# Completing a square for each off-diagonal term: one B–Si π bond and one empty orbital of BSi⁻ at 2.65 Å

BSi⁻, with its nuclei 2.65 Å apart along z. We keep 2 electrons in 3 localized RHF/cc-pVTZ orbitals, and freeze the other 18. Filled in the mean field: 1 = πy(B–Si). Empty: 2 = πy*(B–Si), 3 = pz(B).

H = Σ h_pq E_pq + ½ Σ (pq|rs) (E_pq E_rs − δ_qr E_ps), where E_pq = a†_p↑ a_q↑ + a†_p↓ a_q↓. It is defined by these rounded integrals, in units of 10 millihartree, with h_pq = h_qp and (pq|rs) = (qp|rs) = (rs|pq). Any others are zero.
h11 = −29, h22 = −21, h33 = −21, h12 = 1
(11|11) = 27, (11|22) = 27, (11|33) = 26, (22|22) = 34, (22|33) = 36, (33|33) = 50
(12|12) = 9, (13|13) = 1, (23|23) = 2
(11|12) = −1, (22|12) = 6, (33|12) = 10
(13|23) = 1

Proved bounds are rounded outwards, the gaps between them come from the printed numbers, and a number after “at most” is rounded up. Means, estimates and other approximate numbers below are rounded one at a time, so a list of them can miss its exact total in the last digit, and one that shows as zero may just be small. The bounds and gains that are used to compare choices come from unrounded coefficients, so a proof with rounded ones can differ from them. Choices that are combined are tuned again together, so their gains do not simply add.

The aim is to bound the lowest energy E with one up and one down electron from below, by using the Cauchy–Schwarz inequality to trade every term that moves electrons for terms that only count them.

## A trial state

H is small enough to diagonalize numerically, so we use the ground state and its energy to choose a short trial state, allowing up to nine configurations and 30 determinants in all. For an upper bound, mix these configurations, where |↑↓0⟩ means a†_1↑ a†_2↓ acting on the vacuum, and so on:
φ1 = |200⟩
φ2 = |020⟩
φ3 = |↑↓0⟩ − |↓↑0⟩
The determinant |200⟩ has the energy −2·29 + 27 = −31. By the Slater–Condon rules, the lower triangle of ⟨φi|H + 31|φj⟩ is
φ1: 0
φ2: 9, 23
φ3: 0, 14, 34
Take ψ = 20 φ1 − 8 φ2 + 3 φ3. Then ⟨ψ|H + 31|ψ⟩ = −1774 and ⟨ψ|ψ⟩ = 482, so E ≤ −31 − 1774/482 ≤ −34.68.

## The terms to pay for

Write a1 = a_1↑ and b1 = a_1↓, x1 = a1†a1 and y1 = b1†b1 for their occupations, x1′ = 1 − x1, and so on. Let D be the part of H that is diagonal in these occupations. The ground state can be taken even or odd under reversing all spins. Then a term and its mirror image have the same mean, so we add their coefficients, and we average over each determinant and its mirror image. Measured from −31, D has the values
|200⟩ 0, |↑0↓⟩ 7, |↑↓0⟩ 8, |020⟩ 23, |0↑↓⟩ 25, |002⟩ 39

The amplitude of a single hop can depend on the other occupations. Wherever the hop can act, we can rewrite it by using x + x′ = 1 and the fixed numbers of electrons: the x add up to 1 and the y add up to 1. We choose the form whose pieces will be cheapest, which usually means factors that are rarely 1 in ψ:
a2†a1: 2 − 2 y1 + 12 y2 + 18 x3 + 20 y3 becomes 14 y2 + 22 y3

The rest of H is then Σ t (X + X†), with these terms.

| term | X | t | 2t ⟨X⟩ in ψ |
| --- | --- | --- | --- |
| 1 | a1†b2†b1a2 | 9 | 0.34 |
| 2 | a1†b3†b1a3 | 1 | 0.00 |
| 3 | a2†b2†b1a1 | 9 | −5.98 |
| 4 | a2†b3†b1a3 | 2 | 0.00 |
| 5 | a2†b3†b2a3 | 2 | 0.00 |
| 6 | a3†b3†b1a1 | 1 | 0.00 |
| 7 | a3†b3†b1a2 | 2 | 0.00 |
| 8 | a3†b3†b2a2 | 2 | 0.00 |
| 9 | y2a2†a1 | 14 | −1.39 |
| 10 | y3a2†a1 | 22 | 0.00 |

## Choosing how to factor each term

If X = ±A†B, and α and β are positive with αβ ≥ t², then
α A†A + β B†B + t (X + X†) = (αA ± tB)†(αA ± tB)/α + (β − t²/α) B†B ≥ 0.
So the term can be traded for −α A†A − β B†B, which is diagonal. In a state where these two have the means p and q, the best ratio is α/β = q/p, and the trade costs 2|t| √(pq). We want the factoring with the smallest pq, among those with at most two fermion operators in each factor. To estimate p and q, use ψ, adding 0.001 to the probability of every determinant, without normalizing again, so that none is free.

Term 3, a2†b2†b1a1:
(b2a2)†(b1a1): ⟨x2y2⟩ ≈ 0.1338 and ⟨x1y1⟩ ≈ 0.8309, which costs about 6.00
−(b1†a2)†(b2†a1): ⟨x2y1′⟩ ≈ 0.135 and ⟨x1y2′⟩ ≈ 0.832, which costs about 6.03
(a1†a2)†(b2†b1): ⟨x1′x2⟩ ≈ 0.1545 and ⟨y1y2′⟩ ≈ 0.8515, which costs about 6.53
(b1†b2)†(a2†a1): ⟨y1′y2⟩ ≈ 0.1545 and ⟨x1x2′⟩ ≈ 0.8515, which costs about 6.53
−(a1†b2)†(a2†b1): ⟨x1′y2⟩ ≈ 0.135 and ⟨x2′y1⟩ ≈ 0.832, which costs about 6.03
(a1†b1†)†(a2†b2†): ⟨x1′y1′⟩ ≈ 0.137 and ⟨x2′y2′⟩ ≈ 0.834, which costs about 6.08
Take (b2a2)†(b1a1).

Term 7, a3†b3†b1a2:
(b3a3)†(b1a2): ⟨x3y3⟩ ≈ 0.001 and ⟨x2y1⟩ ≈ 0.020, which costs about 0.02
−(b1†a3)†(b3†a2): ⟨x3y1′⟩ ≈ 0.002 and ⟨x2y3′⟩ ≈ 0.153, which costs about 0.07
(a2†a3)†(b3†b1): ⟨x2′x3⟩ ≈ 0.003 and ⟨y1y3′⟩ ≈ 0.852, which costs about 0.20
(b1†b3)†(a3†a2): ⟨y1′y3⟩ ≈ 0.003 and ⟨x2x3′⟩ ≈ 0.154, which costs about 0.09
−(a2†b3)†(a3†b1): ⟨x2′y3⟩ ≈ 0.0020 and ⟨x3′y1⟩ ≈ 0.8505, which costs about 0.16
(a2†b1†)†(a3†b3†): ⟨x2′y1′⟩ ≈ 0.0227 and ⟨x3′y3′⟩ ≈ 1.0040, which costs about 0.60
Take (b3a3)†(b1a2).

Term 9, y2a2†a1:
(b2a2)†(b2a1): ⟨x2y2⟩ ≈ 0.1338 and ⟨x1y2⟩ ≈ 0.0197, which costs about 1.44
−(a1†b2)†(a2†b2): ⟨x1′y2⟩ ≈ 0.1348 and ⟨x2′y2⟩ ≈ 0.0207, which costs about 1.48
(y2)†(a2†a1): ⟨y2⟩ ≈ 0.15445 and ⟨x1x2′⟩ ≈ 0.85155, which costs about 10.15
(a1†a2)†(y2): ⟨x1′x2⟩ ≈ 0.15445 and ⟨y2⟩ ≈ 0.15445, which costs about 4.32
Take (b2a2)†(b2a1).

Term 10, y3a2†a1:
(b3a2)†(b3a1): ⟨x2y3⟩ ≈ 0.001 and ⟨x1y3⟩ ≈ 0.001, which costs about 0.04
−(a1†b3)†(a2†b3): ⟨x1′y3⟩ ≈ 0.002 and ⟨x2′y3⟩ ≈ 0.002, which costs about 0.09
(y3)†(a2†a1): ⟨y3⟩ ≈ 0.003 and ⟨x1x2′⟩ ≈ 0.852, which costs about 2.22
(a1†a2)†(y3): ⟨x1′x2⟩ ≈ 0.154 and ⟨y3⟩ ≈ 0.003, which costs about 0.95
Take (b3a2)†(b3a1).

## Balancing the squares

Factor the other terms by the same rule. The bound will be the lowest value of what is left of D, so no determinant may be lowered too far. Each proof is tuned with a small margin for rounding and a slight preference for small α and β, which can lower its bound a little. With the ratios that suit ψ, |002⟩ would be left at about −21.8. Shifting the ratios numerically, to make the lowest value as high as possible, gives these.

| term | t | X | α A†A | β B†B | slack in ψ |
| --- | --- | --- | --- | --- | --- |
| 1 | 9 | (b2a1)†(b1a2) | 9 x1y2 | 9 x2y1 | 0.67 |
| 2 | 1 | (b3a1)†(b1a3) | x1y3 | x3y1 | 0.00 |
| 3 | 9 | (b2a2)†(b1a1) | 12.1 x2y2 | 6.7 x1y1 | 1.19 |
| 4 | 2 | (b3a2)†(b1a3) | 2 x2y3 | 2 x3y1 | 0.00 |
| 5 | 2 | (b3a2)†(b2a3) | 2 x2y3 | 2 x3y2 | 0.00 |
| 6 | 1 | (b3a3)†(b1a1) | 10 x3y3 | 0.1 x1y1 | 0.08 |
| 7 | 2 | (b3a3)†(b1a2) | 19 x3y3 | 0.22 x2y1 | 0.00 |
| 8 | 2 | (b3a3)†(b2a2) | 15 x3y3 | 0.27 x2y2 | 0.04 |
| 9 | 14 | (b2a2)†(b2a1) | 17.3 x2y2 | 11.33 x1y2 | 1.11 |
| 10 | 22 | (b3a2)†(b3a1) | 22 x2y3 | 22 x1y3 | 0.00 |

What is left of D is
|200⟩ −6.8, |↑0↓⟩ −6, |↑↓0⟩ −6.775, |020⟩ −6.67, |0↑↓⟩ 11, |002⟩ −5
Its lowest value gives E ≥ −31 − 6.8 = −37.8. That is at most 3.12 below the upper bound. The slacks in the table account for 3.09, and determinants that are left above the lowest for 0.02. Rounding accounts for the remaining 0.01.

## Looking for better squares

No ratios can do much better with these squares, because they can't rule out a mixture of determinants with about these probabilities, each including its mirror image, in which the terms lower the energy by as much as the squares allow:
|200⟩ 0.309, |↑↓0⟩ 0.519, |020⟩ 0.169, |002⟩ 0.0027
These are rounded, and any under 0.000001 are left out, so they may not add up to exactly 1.

A new square can help only if it rules that mixture out.
- Another factoring can help only if its pq is smaller for the mixture.
- Putting 1 = a†a + aa† between A† and B, for any spin orbital, gives factors with one more fermion operator, which lower fewer determinants.
- A square of two products lets its term lower the energy, whatever its sign in ψ. If the term doesn't really lower the energy, add a third product that cancels the other two on ψ. Its cross terms change other terms' coefficients.

For each term, we scan all the other factorings, and all the ways to insert 1 just once in its present factoring, to find which cost least for the mixture. We also scan the terms' factors for a third product that cancels well. The candidates are the most promising few of each kind, judged by their costs and by the terms' signs in ψ.

With the best unrounded ratios, the squares so far give about −37.75. Here are the candidates that the scan picks, with costs from the unrounded probabilities, and each with the rise from that when all the ratios are balanced again (computed, not proved).
1. Factor some of term 1 as −(b1†a1)†(b2†a2). Its cost for the mixture goes from 4.67 to 4.67. Rise: 0.00.
2. Square b2a1 + b1a2 + 0.75 b2a2 for term 1. That term's full cost for the mixture is 4.67, and it contributes 0.34 in ψ. Rise: 2.94.
3. Factor some of term 2 as −(b1†a1)†(b3†a3). Its cost for the mixture goes from 0.00 to 0.00. Rise: 0.00.
4. Square b3a3 + b1a2 − b2a1 for term 7. That term's full cost for the mixture is 0.11, and it contributes 0.00 in ψ. Rise: 0.00.
5. Square b2a2 + b2a1 + 1.7 b1a2 for term 9. That term's full cost for the mixture is 5.87, and it contributes −1.39 in ψ. Rise: 2.93.
We add them in turn, largest rise first, and keep up to four that each gain more than 0.03 plus 6% of the gap to the upper bound, both alone and on top of those already kept. If together they close less than 15% of that gap, we keep none.
Take candidate 2, for a bound of about −34.81.

What can't be ruled out now is a mixture of determinants with about these probabilities, each including its mirror image, in which the terms lower the energy by as much as the squares allow:
|200⟩ 0.841, |↑↓0⟩ 0.010, |020⟩ 0.147, |002⟩ 0.0018
These are rounded, and any under 0.000001 are left out, so they may not add up to exactly 1.

With the best unrounded ratios, the squares so far give about −34.81. Here are the candidates that the scan picks, with costs from the unrounded probabilities, and each with the rise from that when all the ratios are balanced again (computed, not proved).
1. Factor some of term 1 as −(b1†a1)†(b2†a2). Its cost for the mixture goes from 0.09 to 0.09. Rise: 0.00.
2. Factor some of term 2 as −(b1†a1)†(b3†a3). Its cost for the mixture goes from 0.00 to 0.00. Rise: 0.00.
3. Square b3a3 + b1a1 + 2.5 b2a2 for term 6. That term's full cost for the mixture is 0.08, and it contributes 0.00 in ψ. Rise: 0.07.
4. Square b3a3 + b2a2 + 0.4 b1a1 for term 8. That term's full cost for the mixture is 0.07, and it contributes 0.00 in ψ. Rise: 0.07.
5. Square b2a2 + b2a1 + 1.7 b1a2 for term 9. That term's full cost for the mixture is 0.77, and it contributes −1.39 in ψ. Rise: 0.00.
Take candidate 4, for a bound of about −34.74.

We allow only two rounds, so we stop here.

## The improved proof

With |A|² = A†A, subtract
8.7|b2a1 + b1a2 + 0.75 b2a2|², which takes 8.7 x1y2 + 8.7 x2y1 + 4.89375 x2y2 from D
2|b3a3 + b2a2 + 0.4 b1a1|², which takes 2 x3y3 + 2 x2y2 + 0.32 x1y1 from D
That leaves t = 0.3 for term 1, t = 8.2 for term 3, t = 0.2 for term 6, t = 0 for term 8 and t = 0.95 for term 9.

| term | t | X | α A†A | β B†B | slack in ψ |
| --- | --- | --- | --- | --- | --- |
| 1 | 0.3 | (b2a1)†(b1a2) | 0.3 x1y2 | 0.3 x2y1 | 0.02 |
| 2 | 1 | (b3a1)†(b1a3) | x1y3 | x3y1 | 0.00 |
| 3 | 8.2 | (b2a2)†(b1a1) | 19.6 x2y2 | 3.44 x1y1 | 0.01 |
| 4 | 2 | (b3a2)†(b1a3) | 2.46 x2y3 | 1.63 x3y1 | 0.00 |
| 5 | 2 | (b3a2)†(b2a3) | 2 x2y3 | 2 x3y2 | 0.00 |
| 6 | 0.2 | (b3a3)†(b1a1) | 18 x3y3 | 0.01 x1y1 | 0.01 |
| 7 | 2 | (b3a3)†(b1a2) | 14 x3y3 | 0.29 x2y1 | 0.01 |
| 9 | 0.95 | (b2a2)†(b2a1) | 0.18 x2y2 | 5.1 x1y2 | 0.02 |
| 10 | 22 | (b3a2)†(b3a1) | 27.1 x2y3 | 17.86 x1y3 | 0.00 |

What is left of D is
|200⟩ −3.77, |↑0↓⟩ −3.745, |↑↓0⟩ −3.695, |020⟩ −3.67375, |0↑↓⟩ 8.22, |002⟩ 5
Its lowest value gives E ≥ −31 − 3.77 = −34.77. That is at most 0.09 below the upper bound. The slacks in the table account for 0.07, the squares of three products for 0.00, and determinants that are left above the lowest for 0.02.

## Result

So −34.77 ≤ E ≤ −34.68 is proved for this Hamiltonian. The window is 0.09 wide (about 0.90 millihartree), against the 3.68 by which the upper bound lies below the lowest determinant. Diagonalizing in floating point gives E ≈ −34.69, which isn't part of the proof.